Which occupied and virtual blocks of T1 and T2 matter: the π electrons of dinitrogen tetroxide with its N2–N4 bond stretched to 1.90 Å

Dinitrogen tetroxide (N₂O₄, SMILES O=[N+]([O-])[N+](=O)[O-], with its heavy atoms numbered from the left), with its N2–N4 bond stretched from 1.71 to 1.90 Å. Bond lengths in Å: O1–N2, N2–O3, N4–O5, N4–O6 1.18. We keep 8 electrons in 6 localized RHF/6-31G orbitals, and freeze the other 38. Filled in the mean field: 1 = π(O1–N2), 2 = π(N2–O3), 3 = π(N4–O5), 4 = π(N4–O6). Empty: 5 = π*(O1–N2–O3), 6 = π*(O5–N4–O6).

H = Σ h_pq E_pq + ½ Σ (pq|rs)(E_pq E_rs − δ_qr E_ps), where E_pq = a_p†a_q + b_p†b_q, and a and b annihilate up and down electrons. Our bounds are for this finite model, defined by these rounded integrals, with h_pq = h_qp, (pq|rs) = (qp|rs) = (rs|pq) and all others zero. Repulsion integrals under 4 were replaced by their mean field. All energies are in millihartree.
h11 = −2663, h22 = −2663, h33 = −2663, h44 = −2663, h55 = −2401, h66 = −2401, h12 = −182, h13 = −7, h14 = −11, h15 = 110, h16 = 11, h23 = −11, h24 = −7, h25 = 110, h26 = 11, h34 = −182, h35 = 11, h36 = 110, h45 = 11, h46 = 110, h56 = −24
(11|11) = 619, (11|22) = 331, (11|33) = 174, (11|44) = 196, (11|55) = 495, (11|66) = 195, (22|22) = 619, (22|33) = 196, (22|44) = 174, (22|55) = 495, (22|66) = 195, (33|33) = 619, (33|44) = 331, (33|55) = 195, (33|66) = 495, (44|44) = 619, (44|55) = 195, (44|66) = 495, (55|55) = 557, (55|66) = 209, (66|66) = 557
(12|12) = 32, (15|15) = 145, (25|25) = 145, (34|34) = 32, (36|36) = 145, (46|46) = 145
(11|15) = 104, (11|16) = 8, (11|25) = −100, (11|34) = 10, (11|35) = −5, (11|36) = −22, (11|45) = −5, (11|46) = −8, (22|15) = −100, (22|25) = 104, (22|26) = 8, (22|34) = 10, (22|35) = −5, (22|36) = −8, (22|45) = −5, (22|46) = −22, (33|12) = 10, (33|15) = −22, (33|16) = −5, (33|25) = −8, (33|26) = −5, (33|35) = 8, (33|36) = 104, (33|46) = −100, (44|12) = 10, (44|15) = −8, (44|16) = −5, (44|25) = −22, (44|26) = −5, (44|36) = −100, (44|45) = 8, (44|46) = 104, (55|12) = 29, (55|15) = −44, (55|16) = 7, (55|25) = −44, (55|26) = 7, (55|34) = 13, (55|35) = −5, (55|36) = −18, (55|45) = −5, (55|46) = −18, (55|56) = −4, (66|12) = 13, (66|15) = −18, (66|16) = −5, (66|25) = −18, (66|26) = −5, (66|34) = 29, (66|35) = 7, (66|36) = −44, (66|45) = 7, (66|46) = −44, (66|56) = −4
(12|15) = −46, (12|25) = −46, (15|25) = −7, (15|46) = 9, (25|36) = 9, (34|36) = −46, (34|46) = −46, (36|46) = −7

We want the energy E of the lowest singlet to within 0.04, using only some blocks of the three-index conditions. A block takes each factor from one class of the mean field's orbitals: occupied (o), {1,2,3,4}; virtual (v), {5,6}. The variational 2-RDM (two-electron reduced density matrix) lower bound, or bootstrap, is a semidefinite program. Its unknowns are the one- and two-body moments (expectation values), and it minimizes ⟨H⟩ under conditions that the true state meets. The moments that it finds, the minimizer, need not be those of any state. They can be taken real, and averaged over spin rotations. We start with the sum rules ⟨N⟩ = 8, ⟨E_pq N⟩ = 8⟨E_pq⟩ and ⟨S²⟩ = 0, and with ⟨O†O⟩ ≥ 0 for every O that removes two electrons (the P condition), adds two (Q) or moves one (G). At each step we try further conditions, shortlist them, and from that list keep the cheapest that meets the target, or else the cheapest that gains at least nine tenths as much as the best. A new block can be a matrix of its own, or share one with other blocks, which adds the entries between them. If it joins the last matrix that we kept, we count only the rise in cost.

For orbital 1, say, α1 = a1†a1, β1 = b1†b1, α1′ = 1 − α1, n1 = E11, m1 = 2 − n1, S1 is its spin, and z1 and d1 project on zero and double occupation. A configuration lists the number of electrons in each orbital. The upper bound comes from a trial state, here the lowest singlet eigenvector, at −13437.230. Its main configurations, with their weights rounded down, are 222200 90.1%, 202220 2.0%, 022220 2.0%, 222002 2.0%, 220202 2.0%, 112220 0.40%. Numbers are computed in floating point unless they are called proved. Proved bounds are rounded outwards. Unproved energies and gains can be off by 1 in their last digit, as we round them so that they add up. Working uses the printed numbers, an expectation value given without working uses the unrounded moments, and a 0 may be a small number rounded.

Step 1. P, Q and G give −13438.330, which leaves a gap of 1.100. We show a few of the moments, rounded, in units of 10⁻⁵. We mostly pick ones that differ a lot from the trial state's, or that a test below depends on.
moment | meaning | trial state | minimizer
d5 | π*(O1–N2–O3) doubly occupied | 4728 | 4608
z2 | π(N2–O3) empty | 2156 | 2228
m1m2 | holes in π(O1–N2) times holes in π(N2–O3) | 426 | 628
m1n5 | holes in π(O1–N2) times electrons in π*(O1–N2–O3) | 9637 | 9874
n5n6 | electrons in π*(O1–N2–O3) times electrons in π*(O5–N4–O6) | 957 | 5205
S5·S6 | spin correlation of π*(O1–N2–O3) and π*(O5–N4–O6) | −12 | −377
E51E64 | electrons from π(O1–N2) to π*(O1–N2–O3) and from π(N4–O6) to π*(O5–N4–O6) | −2368 | −4747
Against the trial state, the minimizer changes the terms of H that move no electrons by +1.75. Among the others, it saves most on moving two electrons from π(O1–N2) and π(N4–O6) to π*(O1–N2–O3) and π*(O5–N4–O6) (−0.43), then two electrons from π(N2–O3) and π(N4–O5) to π*(O1–N2–O3) and π*(O5–N4–O6) (−0.43), then a pair from π(O1–N2) to π*(O1–N2–O3) (−0.36).
With K = n5 + n6 electrons excited, ⟨K(K − 1)⟩/⟨K⟩ would be 1 for double excitations alone. It is 1.06 in the trial state and 1.43 in the minimizer, whose excitations come in larger bunches.

To find the numbered tests, we scan thousands of simple three-index inequalities at the minimizer, and pick a few that it breaks, favouring short ones with a large estimated gain.

Erdahl's T1 condition is ⟨O†O + OO†⟩ ≥ 0 for any sum O of products of three annihilators. The three-body terms cancel.
(1) This tests the amplitude for moving a pair from π(N2–O3) to π*(O1–N2–O3) with the T1 operators u = a1a5b5, v = a1a2b2 and w = a1b1a2, writing (u,v) for ⟨u†v + vu†⟩.
(u,u) = ⟨α1α5β5 + α1′α5′β5′⟩ = ⟨α1′ − α1′α5 − α1′β5 + α5β5⟩ = 2524 − 2516 − 2421 + 4608 = 2195
(v,v) = ⟨α1α2β2 + α1′α2′β2′⟩ = ⟨1 − α1′ − α2′ − β2′ + α1′α2′ + α1′β2′ + α2′β2′⟩ = 100000 − 2524 − 2524 − 2524 + 59 + 256 + 2228 = 94971
(w,w) = ⟨α1β1α2 + α1′β1′α2′⟩ = ⟨1 − α1′ − β1′ − α2′ + α1′β1′ + α1′α2′ + β1′α2′⟩ = 100000 − 2524 − 2524 − 2524 + 2228 + 59 + 256 = 94971
(u,v) = ⟨a5†b5†b2a2⟩ = −14409
(u,w) = ⟨−a5†b5†b1a2⟩ = −4279
(v,w) = ⟨−b2†b1 + b2†b1α1′ + b2†b1α2′⟩ = −1245 + 652 + 652 = 59
For O = 20u + 3v + w, (O,O) = 400(2195) + 9(94971) + 94971 + 120(−14409) + 40(−4279) + 6(59) = −72176, which is impossible. The trial state gives 3224.

T2 is like T1, but for products of a creator followed by two annihilators.
(2) This tests the amplitude for moving a pair from π(O1–N2) to π(N2–O3) with the T2 operators u = b2†a1a2, v = b2†a1a5 and w = b1†a2a5.
(u,u) = ⟨α1α2β2′ + α1′α2′β2⟩ = ⟨β2′ + α1′α2′ − α1′β2′ − α2′β2′⟩ = 2524 + 59 − 256 − 2228 = 99
(v,v) = ⟨α1β2′α5 + α1′β2α5′⟩ = ⟨α1′ − α1′β2′ − α1′α5 + β2′α5⟩ = 2524 − 256 − 2516 + 2421 = 2173
(w,w) = ⟨β1′α2α5 + β1α2′α5′⟩ = ⟨α2′ − β1′α2′ + β1′α5 − α2′α5⟩ = 2524 − 256 + 2421 − 2516 = 2173
(u,v) = ⟨−a5†a2α1′ + a5†a2β2′⟩ = −(−6) + 432 = 438
(u,w) = ⟨a5†b2†b1a1⟩ = −381
(v,w) = ⟨−a2†b2†b1a1⟩ = −2168
For O = 6u − 5v − 4w, (O,O) = 36(99) + 25(2173) + 16(2173) − 60(438) − 48(−381) + 40(−2168) = −2055, which is impossible. The trial state gives 201.

A condition's cost is its number of Lagrange multipliers: one for an equation or inequality, and r(r + 1)/2 for each spin block with r rows, which makes 2034 for P, Q and G. Its least eigenvalue is that of its matrix at the current minimizer, in the moments' units, with a row for each distinct product of operators. Its gain is the rise in the bound when we add it and solve again.
condition | cost | least eigenvalue | gain
T1 on ooo | 220 | 91584 | 0.000
T1 on oov | 606 | 62 | 0.000
T1 on ovv | 146 | 409 | 0.000
T1 on vvv | 3 | 92032 | 0.000
T2 on o†oo | 2380 | −196 | 0.051
T2 on o†ov | 2608 | −230 | 0.097
T2 on o†vv | 146 | 91429 | 0.000
T2 on v†oo | 606 | 91043 | 0.000
T2 on v†ov | 664 | 81 | 0.000
T2 on v†vv | 39 | 155 | 0.000
We keep T2 on o†ov, and the gap falls to 1.003.

Step 2.
moment | meaning | trial state | minimizer
z4 | π(N4–O6) empty | 2156 | 2229
m2n5 | holes in π(N2–O3) times electrons in π*(O1–N2–O3) | 9637 | 9918
n5n6 | electrons in π*(O1–N2–O3) times electrons in π*(O5–N4–O6) | 957 | 2723
S5·S6 | spin correlation of π*(O1–N2–O3) and π*(O5–N4–O6) | −12 | −379
E51E64 | electrons from π(O1–N2) to π*(O1–N2–O3) and from π(N4–O6) to π*(O5–N4–O6) | −2368 | −4373

(3) This tests the amplitude for moving a pair from π(O1–N2) to π*(O1–N2–O3) with the T1 operators u = a2a5b5, v = a1b1a2 and w = a1a2b2.
(u,u) = ⟨α2α5β5 + α2′α5′β5′⟩ = ⟨α2′ − α2′α5 − α2′β5 + α5β5⟩ = 2196
(v,v) = ⟨α1β1α2 + α1′β1′α2′⟩ = ⟨1 − α1′ − β1′ − α2′ + α1′β1′ + α1′α2′ + β1′α2′⟩ = 94941
(w,w) = ⟨α1α2β2 + α1′α2′β2′⟩ = ⟨1 − α1′ − α2′ − β2′ + α1′α2′ + α1′β2′ + α2′β2′⟩ = 94941
(u,v) = ⟨a5†b5†b1a1⟩ = −14400
(u,w) = ⟨−a5†b5†b2a1⟩ = −4371
(v,w) = ⟨−b2†b1 + b2†b1α1′ + b2†b1α2′⟩ = 59
For O = 20u + 3v + w, (O,O) = 400(2196) + 9(94941) + 94941 + 120(−14400) + 40(−4371) + 6(59) = −74676, which is impossible. The trial state gives 3224.

(4) This tests the amplitude for moving a pair from π(N4–O5) to π(N4–O6) with the T2 operators u = b4†a3a4, v = b4†a3a6 and w = b3†a4a6.
(u,u) = ⟨α3α4β4′ + α3′α4′β4⟩ = ⟨β4′ + α3′α4′ − α3′β4′ − α4′β4′⟩ = 2537 + 58 − 265 − 2229 = 101
(v,v) = ⟨α3β4′α6 + α3′β4α6′⟩ = ⟨α3′ − α3′β4′ − α3′α6 + β4′α6⟩ = 2537 − 265 − 2529 + 2430 = 2173
(w,w) = ⟨β3′α4α6 + β3α4′α6′⟩ = ⟨α4′ − β3′α4′ + β3′α6 − α4′α6⟩ = 2537 − 265 + 2430 − 2529 = 2173
(u,v) = ⟨−a6†a4α3′ + a6†a4β4′⟩ = −(−1) + 438 = 439
(u,w) = ⟨a6†b4†b3a3⟩ = −382
(v,w) = ⟨−a4†b4†b3a3⟩ = −2165
For O = 6u − 5v − 4w, (O,O) = 36(101) + 25(2173) + 16(2173) − 60(439) − 48(−382) + 40(−2165) = −1875, which is impossible. The trial state gives 201.

From here on we list a block on its own only if its least eigenvalue is negative, and among the six lowest for single blocks. We try only a few shared matrices: up to five that add a block to the last matrix that we kept and, from step 3, up to two that pair new blocks of the other type, T1 or T2. Where there are more to choose from, we compare their least eigenvalues, and favour low ones. We solve with 14 conditions, and list 5.
condition | cost | least eigenvalue | gain
T2 on o†ov and o†oo in one matrix | 7244 | −105 | 0.519
T2 on o†ov and o†vv in one matrix | 1298 | −60 | 0.149
T2 on o†ov and v†oo in one matrix | 3038 | −135 | 0.272
T2 on o†ov and v†ov in one matrix | 3224 | −53 | 0.106
T2 on o†ov and v†vv in one matrix | 615 | −2.0 | 0.001
We keep T2 on o†ov and o†oo in one matrix, and the gap falls to 0.484.

Step 3. The unit is now 10⁻⁴.
moment | meaning | trial state | minimizer
d6 | π*(O5–N4–O6) doubly occupied | 473 | 458
m1m4 | holes in π(O1–N2) times holes in π(N4–O6) | 21 | 5
m3n6 | holes in π(N4–O5) times electrons in π*(O5–N4–O6) | 964 | 976
S5·S6 | spin correlation of π*(O1–N2–O3) and π*(O5–N4–O6) | −1 | −34
E51 | an electron from π(O1–N2) to π*(O1–N2–O3) | −478 | −476

(5) This tests the amplitude for moving a pair from π(N4–O6) to π*(O5–N4–O6) with the T1 operators u = a3a6b6, v = a4a6b6 and w = a3a4b4.
(u,u) = ⟨α3α6β6 + α3′α6′β6′⟩ = ⟨α3′ − α3′α6 − α3′β6 + α6β6⟩ = 221
(v,v) = ⟨α4α6β6 + α4′α6′β6′⟩ = ⟨α4′ − α4′α6 − α4′β6 + α6β6⟩ = 221
(w,w) = ⟨α3α4β4 + α3′α4′β4′⟩ = ⟨1 − α3′ − α4′ − β4′ + α3′α4′ + α3′β4′ + α4′β4′⟩ = 9493
(u,v) = ⟨−a4†a3 + a4†a3α6 + a4†a3β6⟩ = 133
(u,w) = ⟨a6†b6†b4a4⟩ = −1431
(v,w) = ⟨−a6†b6†b4a3⟩ = −448
For O = 15u − 5v + 2w, (O,O) = 225(221) + 25(221) + 4(9493) − 150(133) + 60(−1431) − 20(−448) = −3628, which is impossible. The trial state gives 143.

We solve with 14 conditions, and list 6.
condition | cost | least eigenvalue | gain
T2 on o†ov, o†oo and o†vv in one matrix | 2418 | −2.3 | 0.102
T2 on o†ov, o†oo and v†oo in one matrix | 5374 | −3.7 | 0.232
T2 on o†ov, o†oo and v†ov in one matrix | 5656 | −2.8 | 0.189
T2 on o†ov, o†oo and v†vv in one matrix | 1175 | −0.37 | 0.023
T1 on ooo and ovv in one matrix | 702 | −17 | 0.229
T1 on oov and ovv in one matrix | 1312 | 1.8 | 0.000
We keep T1 on ooo and ovv in one matrix, and the gap falls to 0.255.

Step 4.
moment | meaning | trial state | minimizer
m1m3 | holes in π(O1–N2) times holes in π(N4–O5) | 26 | 34
m1m4 | holes in π(O1–N2) times holes in π(N4–O6) | 21 | 7
m2m3 | holes in π(N2–O3) times holes in π(N4–O5) | 21 | 7
E51E64 | electrons from π(O1–N2) to π*(O1–N2–O3) and from π(N4–O6) to π*(O5–N4–O6) | −237 | −299
E52E63 | electrons from π(N2–O3) to π*(O1–N2–O3) and from π(N4–O5) to π*(O5–N4–O6) | −237 | −299
Against the trial state, the minimizer changes the terms of H that move no electrons by +0.713. Among the others, it saves most on moving two electrons from π(O1–N2) and π(N4–O6) to π*(O1–N2–O3) and π*(O5–N4–O6) (−0.112), then two electrons from π(N2–O3) and π(N4–O5) to π*(O1–N2–O3) and π*(O5–N4–O6) (−0.112), then an electron from π(O1–N2) to π*(O1–N2–O3) (−0.101).

We solve with 10 conditions, and list 4.
condition | cost | least eigenvalue | gain
T1 on ooo, ovv and oov in one matrix | 1854 | −1.3 | 0.046
T1 on ooo, ovv and vvv in one matrix | 75 | −0.01 | 0.001
T2 on v†oo and v†ov in one matrix | 2486 | 0.98 | 0.000
T2 on o†vv and v†vv in one matrix | 321 | 2.4 | 0.000
We keep T1 on ooo, ovv and oov in one matrix, and the gap falls to 0.209.

In one more step we solve with 8 conditions, but the one that we would keep narrows the gap by under 1%. We stop without it.

T2′ extends T2 by letting each of its two squares add its own single annihilators, on any of the same orbitals, to O.
These four additions cost 12408, and fall short of the target. Leaving out each matrix in turn would lose 0.330 and 0.275. For comparison, P, Q and G would leave 0.531 with all of T1 at a cost of 2695, or 0.008 with all of T2′ at a cost of 30201.

For the conditions that we kept, the Lagrange multipliers write H as a constant plus terms with nonnegative expectation values (a sum-of-squares certificate, too long to print). Rounding them and the trial state, checking in exact arithmetic and rounding the result outwards proves −13437.439 ≤ E ≤ −13437.230.
Evaluating the certificate in the trial state shows where the remaining gap is, rounded so as to add up: 0.029 in Q, 0.077 in G, 0.081 in T2 on o†ov and o†oo in one matrix and 0.022 in T1 on ooo, ovv and oov in one matrix. The other condition has under 0.001.